Freezing one spin at a time: a lower bound for a 12-site piece of the triangular lattice in the Hubbard model

The sites, with one orbital each, lie on a triangular grid:

 1   2       3
       4   5   6
 7   8   9  10
  11  12

The 19 nearest-neighbour bonds are 1–2, 4–5–6, 7–8–9–10, 11–12, 2–4, 3–5, 3–6, 4–8, 4–9, 5–9, 5–10, 6–10, 7–11, 8–11, 8–12 and 9–12. The Hamiltonian is H = −t Σ hᵢⱼ + U Σ nᵢ↑nᵢ↓, where hᵢⱼ = Σσ (c†ᵢσ cⱼσ + h.c.) hops along a bond. Here t = 1 and U = 1, so energies are in units of t.

We bound E₀, the lowest energy of this finite lattice model with 10 electrons, from below using only 12×12 matrices.

Bounds are rounded outwards (lower ones down, upper ones up), unless marked “about”. Gaps and percentages come from the printed numbers.

The one-electron levels are −3.768, −2.562, −1.431, −0.836, −0.205, 0, 0.770, 1, 1.286, 1.562, 2 and 2.184, so 10 free electrons close a shell below a gap of 0.205. Minimizing the one-body part and the interaction separately gives about −17.60. From above, the best determinant found, which breaks spin symmetry with |n↑ − n↓| up to 0.38, gives −15.483 and a Lanczos vector of spin 0 over 627,264 determinants gives E₀ ≤ −15.653, a correlation energy of 0.170.

Every multiplet has a state with five electrons of each spin. Write H = H↑ + H↓, where H↑ has the up spins' one-body terms and half of the interaction. The down electrons don't move in H↑ (a Falicov–Kimball model), so its minimum is found by freezing them on five sites, raising those by 0.5, and filling the lowest five levels. H↓ has the same minimum. There are 792 patterns, in 416 symmetry classes, and all were bounded in interval arithmetic in 0.01 s. These are the lowest eight and the highest two. A bond is cut if just one of its ends holds a frozen electron.

frozen on | equivalent patterns | bonds cut | moving electrons there | energy ≥
{3, 5, 8, 10, 11} | 2 | 12 | 1.37 | −8.0275
{3, 5, 6, 8, 10} | 2 | 8 | 1.46 | −8.0069
{3, 5, 8, 9, 10} | 2 | 10 | 1.41 | −8.0033
{3, 6, 8, 10, 11} | 2 | 10 | 1.44 | −7.9997
{3, 5, 7, 8, 10} | 2 | 11 | 1.46 | −7.9963
{3, 8, 9, 10, 11} | 2 | 12 | 1.41 | −7.9925
{3, 5, 6, 10, 11} | 2 | 6 | 1.48 | −7.9906
{3, 5, 9, 10, 11} | 2 | 10 | 1.42 | −7.9897
{1, 2, 3, 4, 9} | 2 | 8 | 2.04 | −7.6838
{1, 2, 4, 10, 12} | 1 | 9 | 2.17 | −7.6558

With {3, 5, 8, 10, 11} frozen, the filled levels are −3.540, −2.248, −1.381, −0.722 and −0.136, and the next is 0.300. Before rounding, the filled levels add up to the table's first energy, so E₀ ≥ 2×(−8.0275) = −16.0550. That closes 79% of the distance from −17.60 to the upper bound and leaves 236% of the correlation energy.

Nothing yet makes the frozen and the moving electrons share one density, as the two spins do at Sᶻ = 0 in any multiplet. Adding Σ wᵢ(nᵢ↑ − nᵢ↓) to H↑ and subtracting it from H↓ leaves H unchanged, and keeps the halves mirror images. A moving electron now pays wᵢ and a frozen one −wᵢ. The table gives mean densities per spin and site for the pattern above, each rounded on its own, and tuned values of w, with w₁ = 0.

equivalent sites | frozen | moving | trial state | w
1 | 0 | 0.57 | 0.52 | 0
2 | 0 | 0.50 | 0.51 | −0.01
3, 7 | 1/2 | 0.38 | 0.38 | −0.05
4 | 0 | 0.57 | 0.52 | 0
5, 8 | 1 | 0.30 | 0.35 | −0.07
6, 11 | 1/2 | 0.38 | 0.39 | −0.05
9 | 0 | 0.44 | 0.42 | −0.03
10, 12 | 1/2 | 0.38 | 0.40 | −0.1

lowest patterns now | bonds cut | filled levels' sum ≥ | Σw over the pattern | energy ≥
{1, 3, 9, 10, 11} | 12 | −8.1443 | −0.23 | −7.9143
{2, 3, 9, 10, 11} | 13 | −8.1535 | −0.24 | −7.9135
{1, 3, 4, 10, 11} | 13 | −8.1125 | −0.2 | −7.9125
{3, 8, 9, 10, 11} | 12 | −8.2125 | −0.3 | −7.9125
{1, 3, 4, 8, 10} | 13 | −8.1315 | −0.22 | −7.9115
{2, 3, 6, 9, 11} | 13 | −8.1002 | −0.19 | −7.9102

So E₀ ≥ 2×(−7.9143) = −15.8286, and the gap shrinks by 56%, to 103% of the correlation energy. For other U and electron numbers N the same steps give:

U | N | a lowest pattern at w = 0 | bonds cut | E₀ ≥ | with tuned w | E₀ ≤ (determinant)
−4 | 10 | {1, 3, 4, 10, 11} | 13 | −30.265 | −30.015 | −27.755
0.5 | 10 | {3, 5, 8, 10, 11} | 12 | −16.778 | −16.637 | −16.527
2 | 10 | {3, 5, 8, 10, 11} | 12 | −14.793 | −14.534 | −13.618
4 | 10 | {1, 3, 5, 8, 10} | 12 | −12.801 | −12.666 | −10.709
8 | 10 | {1, 2, 6, 9, 11} | 12 | −10.715 | −10.544 | −7.673
16 | 10 | {1, 2, 6, 9, 11} | 12 | −9.205 | −8.793 | −5.522
1 | 4 | {1, 2} | 1 | −12.649 | −12.275 | −12.222
1 | 6 | {1, 3, 7} | 5 | −15.095 | −14.834 | −14.717
1 | 8 | {3, 7, 10, 12} | 10 | −16.275 | −15.978 | −15.806
1 | 12 | {2, 5, 6, 8, 9, 11} | 15 | −15.413 | −14.712 | −14.475
1 | 14 | {3, 4, 5, 6, 8, 9, 11} | 9 | −12.767 | −12.204 | −11.834
1 | 16 | {2, 3, 4, 5, 8, 9, 10, 12} | 7 | −9.263 | −8.949 | −8.676